Order of two Bloch levels at Γ in a hexagonal lattice with plane group p3m1

A particle in the infinite continuum has H = −∇² + V, with

V = −0.6 C₁ − 0.3 C₂
C₁ = cos x + cos y + cos(x − y)
C₂ = sin 2x − sin 2y − sin(2x − 2y)

The coordinates are the phases bᵢ·r of the cell's reciprocal basis, so ∇² = ∂x² + ∂x∂y + ∂y², with energies in units of ħ²b₁²/2m. Reciprocal vectors G = (h, j) have integer entries, and |G|² = h² + hj + j².

At Bloch vector k = (0, 0), sector A is even under (x, y) → (−x + y, −x) and (−x + y, y). Sector B is odd under (−y, −x) and (−x + y, y). Bound their lowest levels, E_A and E_B, and Δ = E_B − E_A.

Bounds are rounded outwards (lower ones down, upper ones up), and each term in a sum's upper bound is rounded up. Percentages and bounds on Δ come from the printed numbers.

Term by term V ≥ −(0.6×3 + 0.3×3) = −2.7, and subdividing the cell proves V ≥ v = −1.81.

Sector A has symmetrized waves of kinetic energy 0, 1, 1, …, of which three are needed.

function | kinetic energy t | mean square
f₁ = 1 | 0 | 1
f₂ = cos x + cos y + cos(x − y) | 1 | 3/2
f₃ = sin 2x − sin 2y − sin(2x − 2y) | 4 | 3/2

C₁f₁ = f₂
C₂f₁ = f₃
Vf₁ = −0.6 f₂ − 0.3 f₃

So f₁ has energy θ = 0, and squared couplings (after normalization) w₂ = 0.6²×(3/2) = 0.54 and w₃ = 0.3²×(3/2) = 0.135. W = V − v is nonnegative with mean 1.81 in f₁, so Cauchy–Schwarz gives W ≥ |Wf₁⟩⟨Wf₁|/⟨f₁, Wf₁⟩ (Aronszajn). This rank-one term lifts the lowest level of −∇² + v from −1.81 to at least E, for any E between that and the next level, −0.81, at which Σ w/(t + v − E) ≤ 1.81²/(E + 1.81) − 1.81. At E = −1.04 the left side is 0.54/0.23 + 0.135/3.23 ≤ 2.348 + 0.042 = 2.390 and the right is at least 2.444, so E_A ≥ −1.04. V averages −0.6 in f₂, so f₁ + u f₂ has energy (−1.8 u + 0.6 u²)/(1 + 1.5 u²), and u = 0.62 gives E_A ≤ −0.56.

Sector B starts at t = 3, 7, 7, …, of which four are needed.

function | t | mean square
g₁ = sin(2x − y) − sin(x − 2y) − sin(x + y) | 3 | 3/2
g₂ = cos(3x − 2y) − cos(3x − y) − cos(2x − 3y) + cos(2x + y) + cos(x − 3y) − cos(x + 2y) | 7 | 3
g₃ = sin(3x − 2y) + sin(3x − y) − sin(2x − 3y) − sin(2x + y) − sin(x − 3y) − sin(x + 2y) | 7 | 3
g₄ = cos(4x − 3y) − cos(4x − y) − cos(3x − 4y) + cos(3x + y) + cos(x − 4y) − cos(x + 3y) | 13 | 3

C₁g₁ = (1/2) g₃
C₂g₁ = (1/2) g₂ + (1/2) g₄
Vg₁ = −0.15 g₂ − 0.3 g₃ − 0.15 g₄

Here θ = 3, and w₂ = 0.15²×2 = 0.045, w₃ = 0.3²×2 = 0.18 and w₄ = 0.15²×2 = 0.045. Now W has mean 1.81, and E = 2.9 lies between 1.19 and 5.19. The sum is 0.225/2.29 + 0.045/8.29 ≤ 0.099 + 0.006 = 0.105, against 1.81²/1.71 − 1.81 ≥ 0.105, so E_B ≥ 2.9. V averages −0.3 in g₃, so g₁ + u g₃ has energy (3 − 1.2 u + 13.4 u²)/(1 + 2 u²), and u = 0.08 gives E_B ≤ 2.96.

So far 3.46 ≤ Δ ≤ 4, which already puts A lower. Now let P project on a sector's n functions of least kinetic energy, listed above or not. Ritz's upper bound ignores the rest. Schur's lower bound keeps the couplings to them, but lowers V to −1.81 among them. Aronszajn's lowers W = V + 1.81 ≥ 0 to WP(PWP)⁻¹PW, and also bounds the second level, which Temple's inequality needs.

sector | n | Ritz (upper) | Schur | Aronszajn | Temple | (upper − best lower)/splitting | time
A | 1 | 0.00 | −1.26 | −1.04 | no bound | 29% | 4 ms
A | 3 | −0.565 | −0.685 | −0.662 | −0.789 | 2.7% | 4 ms
A | 8 | −0.6351 | −0.6372 | −0.6371 | −0.6461 | 0.056% | 4 ms
A | 19 | −0.63679690 | −0.63679713 | −0.63679713 | −0.63680062 | 6.4×10⁻⁶% | 5 ms
B | 1 | 3.000 | 2.896 | 2.901 | 2.876 | 2.8% | 4 ms
B | 3 | 2.9418 | 2.9342 | 2.9343 | 2.9251 | 0.21% | 4 ms
B | 8 | 2.935595 | 2.935547 | 2.935547 | 2.935387 | 0.0013% | 4 ms

Hence 3.57234390 ≤ Δ ≤ 3.57239213, and A is lower. Among all the levels at this k (uncertified), E_A is band 1 and E_B is band 11.

First-order perturbation theory gives Δ = 3. Second order gives 0 − 0.54/1 − 0.135/4 ≈ −0.57375 for A, which is provably too high, by about 1.8% of |Δ|. For B it gives 3 − 0.225/4 − 0.045/10 ≈ 2.93925, which is provably too high, by about 0.10% of |Δ|.

Against E_A ≈ −0.636797, at n = 8 the Ritz value, −0.635197, is 0.001600 too high and the Schur bound, −0.637125, is 0.000328 too low. The omitted part of the state has mean kinetic energy 9.2 and mean potential −0.2 (uncertified), where the bound assumes −1.81. Giving every omitted function the least of their kinetic energies, 9, makes the Schur bound −0.637188, which multiplies its error by 1.2. Using the floor −2.7 instead makes the Schur bound −0.637369, which multiplies its error by 1.7.